Contact forces on a line: energy bounds for AABB and AAABB with masses 1 : 2

Particles on a continuous line, at zero total momentum, have H = Σpᵢ²/2mᵢ − Σgᵢⱼ δ(xᵢ − xⱼ), with ħ = 1, masses m_A = 1 and m_B = 2, and couplings g_AA = 1, g_AB = 1 and g_BB = 1. Like particles are bosons. Bound the bottom E of the spectrum of AABB and AAABB, and test its stability.

Bounds given as decimals are rounded outwards (lower ones down, upper ones up), and decimal values of ε down. Percentages come from the printed numbers.

Pairs. If the kinetic energy is shared out as Σaᵢⱼpᵢⱼ², with pᵢⱼ conjugate to xᵢ − xⱼ, each attractive pair contributes at least −g²/4a. With μ the reduced mass, the naive a = 1/[2μ(N − 1)], for N particles, drops the pairs' overall motion, and Hall and Post's a = (mᵢ + mⱼ)/(2μΣm) does not. Their optimized version also mixes spectators' momenta into each pᵢⱼ (particles are numbered alphabetically). Percentages are gaps to the best upper bound, relative to its size.
For AABB, the attractive pairs AA, AB and BB get a = (1/3, 1/4, 1/6) and E ≥ −3/4 + 4 × (−1) − 3/2 = −25/4 (81%), or a = (1/3, 3/8, 1/3) and E ≥ −3/4 + 4 × (−2/3) − 3/4 = −25/6 (21%). With p₁₂ = (p₁ − p₂)/2, p₁₃ = (p₁ − p₃)/2 − (1/8)(p₂ + p₄) and p₃₄ = (p₃ − p₄)/2, the shares can be a = (0.4140, 0.3750, 0.2890), rounded down, and E ≥ −4.136 (20%).
For AAABB, the attractive pairs AA, AB and BB get a = (1/4, 3/16, 1/8) and E ≥ 3 × (−1) + 6 × (−4/3) − 2 = −13 (101%), or a = (2/7, 9/28, 2/7) and E ≥ 3 × (−7/8) + 6 × (−7/9) − 7/8 = −49/6 (26%). With p₁₂ = (p₁ − p₂)/2, p₁₄ = (p₁ − p₄)/2 − (1/8)(p₂ + p₃ + p₅) and p₄₅ = (p₄ − p₅)/2, the shares can be a = (0.34349, 0.31024, 0.23822), rounded down, and E ≥ −8.068 (25%).

Orderings. Cut space into the orderings of the particles, and split each contact's g into shares y and y′ for the two orderings that meet there. In one ordering, give the particles numbers u that step up by y from left to right. Completing the squares |∂ᵢΨ + 2mᵢuᵢΨ|², with Σmu shifted to 0, absorbs those shares and leaves the energy ε = −2[Σmu² − (Σmu)²/Σm], so E ≥ min ε. One choice is y = g/2. Another is Barta's, 2mᵢuᵢ = −∂ᵢ ln ψ for ψ = exp(−Σκᵢⱼ|xᵢ − xⱼ|) with κ = μg, and then ε is ψ's local energy. Mirror images are counted together.
For AABB, κ = 1/2 (AA), 2/3 (AB) and 1 (BB).
ordering | ε for y = g/2 | 2mu from ψ | its ε
AABB | −41/12 | −11/6, −5/6, 1/3, 7/3 | −41/12
ABAB | −11/3 | −11/6, −1, 1/2, 7/3 | −41/12
ABBA | −11/4 | −11/6, −1, 1, 11/6 | −139/36
BAAB | −19/4 | −7/3, −1/2, 1/2, 7/3 | −107/36
Halving is limited by BAAB, where u = (0, 1/2, 1, 3/2) and E ≥ −2[23/4 − (9/2)²/6] = −19/4 (37%). Barta's choice is limited by ABBA, and gives E ≥ −139/36 (12%).
For AAABB, κ = 1/2 (AA), 2/3 (AB) and 1 (BB).
ordering | ε for y = g/2 | 2mu from ψ | its ε
AAABB | −48/7 | −7/3, −4/3, −1/3, 1, 3 | −37/6
AABAB | −47/7 | −7/3, −4/3, −1/3, 1, 3 | −115/18
AABBA | −38/7 | −7/3, −4/3, −1/3, 5/3, 7/3 | −127/18
ABAAB | −52/7 | −7/3, −5/3, 0, 1, 3 | −37/6
ABABA | −6 | −7/3, −5/3, 0, 5/3, 7/3 | −41/6
BAAAB | −9 | −3, −1, 0, 1, 3 | −11/2
Halving is limited by BAAAB, where u = (0, 1/2, 1, 3/2, 2) and E ≥ −2[23/2 − 7²/7] = −9 (39%). Barta's choice is limited by AABBA, and gives E ≥ −127/18 (9.0%).

Best shares. Maximizing min ε, with y + y′ ≥ g at each contact, is a convex problem, whose solution is rounded here. The last column compares its multipliers with the orderings' probabilities in the best one-term trial state, each rounded so that they add up to 1. For AABB:
ordering | y | ε | probability
AABB | 0.5, 0.508, 0.5 | −3.460 | 0.342 / 0.337
ABAB | 0.617, 0.492, 0.39 | −3.462 | 0.320 / 0.325
ABBA | 0.61, 0.5, 0.61 | −3.459 | 0.226 / 0.216
BAAB | 0.383, 0.5, 0.383 | −3.456 | 0.112 / 0.122
So E ≥ −3.462, and with six decimals in y, E ≥ −3.4596 (0.090%, 0.06 s).
For AAABB:
ordering | y | ε | probability
AAABB | 0.5, 0.5, 0.455, 0.5 | −6.479 | 0.186 / 0.189
AABAB | 0.5, 0.565, 0.545, 0.338 | −6.488 | 0.190 / 0.194
AABBA | 0.5, 0.558, 0.5, 0.662 | −6.477 | 0.275 / 0.261
ABAAB | 0.672, 0.435, 0.5, 0.333 | −6.474 | 0.168 / 0.174
ABABA | 0.667, 0.442, 0.442, 0.667 | −6.483 | 0.123 / 0.117
BAAAB | 0.328, 0.5, 0.5, 0.328 | −6.485 | 0.058 / 0.065
So E ≥ −6.488, and with six decimals in y, E ≥ −6.4796 (0.10%, 0.03 s).

Upper bounds. The state exp(−Σ c × gap between neighbours) is continuous if each rate c depends only on the two groups that the gap separates, and an ordering then has weight Π1/c, as does its mirror image.
For AABB, ψ has c = 11/6 (A|ABB), 7/3 (B|AAB), 8/3 (AA|BB) and 17/6 (AB|AB), and the weighted mean of its ε gives E ≤ −3.451. Rates (1.8, 2.4, 2.7, 2.8) give −3.4534, and a sum of six such terms gives −3.4565 (1.4 s).
For AAABB, ψ has c = 7/3 (A|AABB), 3 (B|AAAB), 11/3 (AA|ABB), 4 (AB|AAB) and 4 (BB|AAA), and the weighted mean of its ε gives E ≤ −6.461. Rates (2.3, 3.1, 3.6, 4, 4.1) give −6.4683, and a sum of six such terms gives −6.4730 (2.5 s).

Result. The same method bounds the fragments, whose energies are the break-up thresholds. For AABB, −3.4596 ≤ E ≤ −3.4565. The thresholds obey E(ABB) ≥ −1.5496, E(AAB) ≥ −1.2223, E(BB) + E(AA) ≥ −0.7500 and E(AB) + E(AB) ≥ −0.6667, so AABB is stable by at least 1.9. For AAABB, −6.4796 ≤ E ≤ −6.4730. The thresholds obey E(AABB) ≥ −3.4596, E(AAAB) ≥ −2.9163, E(ABB) + E(AA) ≥ −1.7996 and E(AAB) + E(AB) ≥ −1.5556, and the rest are no lower than the last, so AAABB is stable by at least 3.0.